Quantum free energy of a quartic oscillator at T = 1

With ħ and Boltzmann's constant 1, H = p²/2 + V on the whole line, and V = (1/2)x⁴ + x². Bound F = −T ln Z, where Z = tr e^(−H/T).

Bounds are rounded outwards (lower ones down, upper ones up), and the gaps between them come from the printed numbers, unless stated otherwise.

Take a Gaussian state centred at 0 with variances 1/3 in x and 4/3 in p. By Wick, ⟨x⁴⟩ = 1/3 and ⟨x²⟩ = 1/3, so ⟨H⟩ = 2/3 + 1/6 + 1/3 = 7/6. The variances' product is (n + ½)² = 4/9, and that Bose occupation n gives the entropy S = (n + 1)ln(n + 1) − n ln n ≈ 0.4785. Any state has ⟨H⟩ − TS ≥ F (Gibbs–Bogoliubov), so F ≤ 0.6882.

Oscillator states |n⟩ of frequency 2 have ⟨H⟩ = (3/16)n² + (27/16)n + 27/32, whose lowest values are 0.844, 2.719, 4.969, 7.594, 10.594. By Peierls's inequality their Boltzmann factors sum to at most Z, so all those with n ≤ 39 together give F ≤ 0.6862.

From below, V = (3/2)x² − 1/8 + P with P = (1/2)(x² − 1/2)² ≥ 0. Dropping P lowers every level, and leaves a harmonic well with floor −1/8 and ω² = 3. The floor plus T ln(2 sinh(ω/2T)), about −0.1250 + 0.6713, gives F ≥ 0.5463.

Golden–Thompson, tr e^(A+B) ≤ tr e^A e^B, puts F above its classical value: Z ≤ √(T/2π) ∫e^(−V/T). The first factor is 0.398942, and interval arithmetic puts the integral at most 1.48632, so F ≥ 0.5226. Keeping ω²x²/2 with the kinetic energy, for ω = 2, Mehler's kernel gives Z ≤ √(ω/(2π sinh(ω/T))) ∫exp((κx² − V)/T) with κ = ω²/2 − Tω tanh(ω/2T) ≈ 0.4768. The first factor is 0.29625, and with κ unrounded the integral is at most 1.7343, so F ≥ 0.6659.

Jensen's inequality for paths about their centroid (Feynman–Hibbs) smears V with variance 1/(12T) = 1/12 into (1/2)x⁴ + (5/4)x² + 3/32. The same formula then bounds Z from below, with an integral of at least 1.26349, so F ≤ 0.6851. Binding paths to their centroid with frequency ω = 2 (Feynman–Kleinert) cuts the variance to v = (T/ω²)(u coth u − 1) ≈ 0.07826, where u = ω/2T, and adds T ln(sinh u/u) − ω²v/2 ≈ 0.00492. The potential is then about 0.5x⁴ + 1.235x² + 0.09237. Unrounded, it gives an integral of at least 1.270284, so F ≤ 0.6797.

Another split, picked for its gap in a larger basis, is V = 4x² − 9/2 + P with P = (1/2)(x² − 3)². Now keep P, and let Π project on the harmonic well's lowest states. The levels of ΠHΠ bound F from above. Replacing P by the smaller PΠ(ΠPΠ)⁻¹ΠP (Bazley–Fox) bounds it from below, and changes only finitely many harmonic levels, so the rest sum exactly. Gaps are relative to the estimated mean energy above V's minimum, Δ ≈ 1.15.
states | F ≥ | F ≤ | gap/Δ | time
2 | 0.487 | 0.799 | 27% | <0.01 s
4 | 0.6770 | 0.6829 | 0.51% | <0.01 s
6 | 0.67853 | 0.67874 | 0.018% | <0.01 s
8 | 0.678548 | 0.678577 | 0.0025% | <0.01 s
12 | 0.6785515 | 0.6785517 | 1.7×10⁻⁵% | <0.01 s
With 8 states the first levels lie in [0.8389, 0.8390], [2.7049, 2.7050], [4.884, 4.887], [7.291, 7.294], [9.87, 9.91]. With the first split, 12 states would leave an unrounded gap of 0.00049% of Δ. That split's harmonic bound beats the first row's lower bound.

These are the bounds on F over a range of temperatures, with each simple method's parameters chosen anew.
T | harmonic: F ≥ | classical: F ≥ | Mehler: F ≥ | 12 states | Gaussian: F ≤ | Peierls: F ≤ | Hibbs: F ≤ | Kleinert: F ≤
4 | −3.232 | −2.720 | −2.664 | [−2.654, −2.650] | −2.563 | −2.600 | −2.652 | −2.652
2 | −0.351 | −0.176 | −0.088 | [−0.076, −0.075] | −0.040 | −0.048 | −0.074 | −0.075
1 | 0.546 | 0.522 | 0.665 | [0.678, 0.679] | 0.689 | 0.687 | 0.686 | 0.680
1/2 | 0.741 | 0.576 | 0.812 | [0.826, 0.827] | 0.833 | 0.832 | 0.861 | 0.830
1/4 | 0.760 | 0.450 | 0.818 | [0.838, 0.839] | 0.843 | 0.843 | 1.026 | 0.842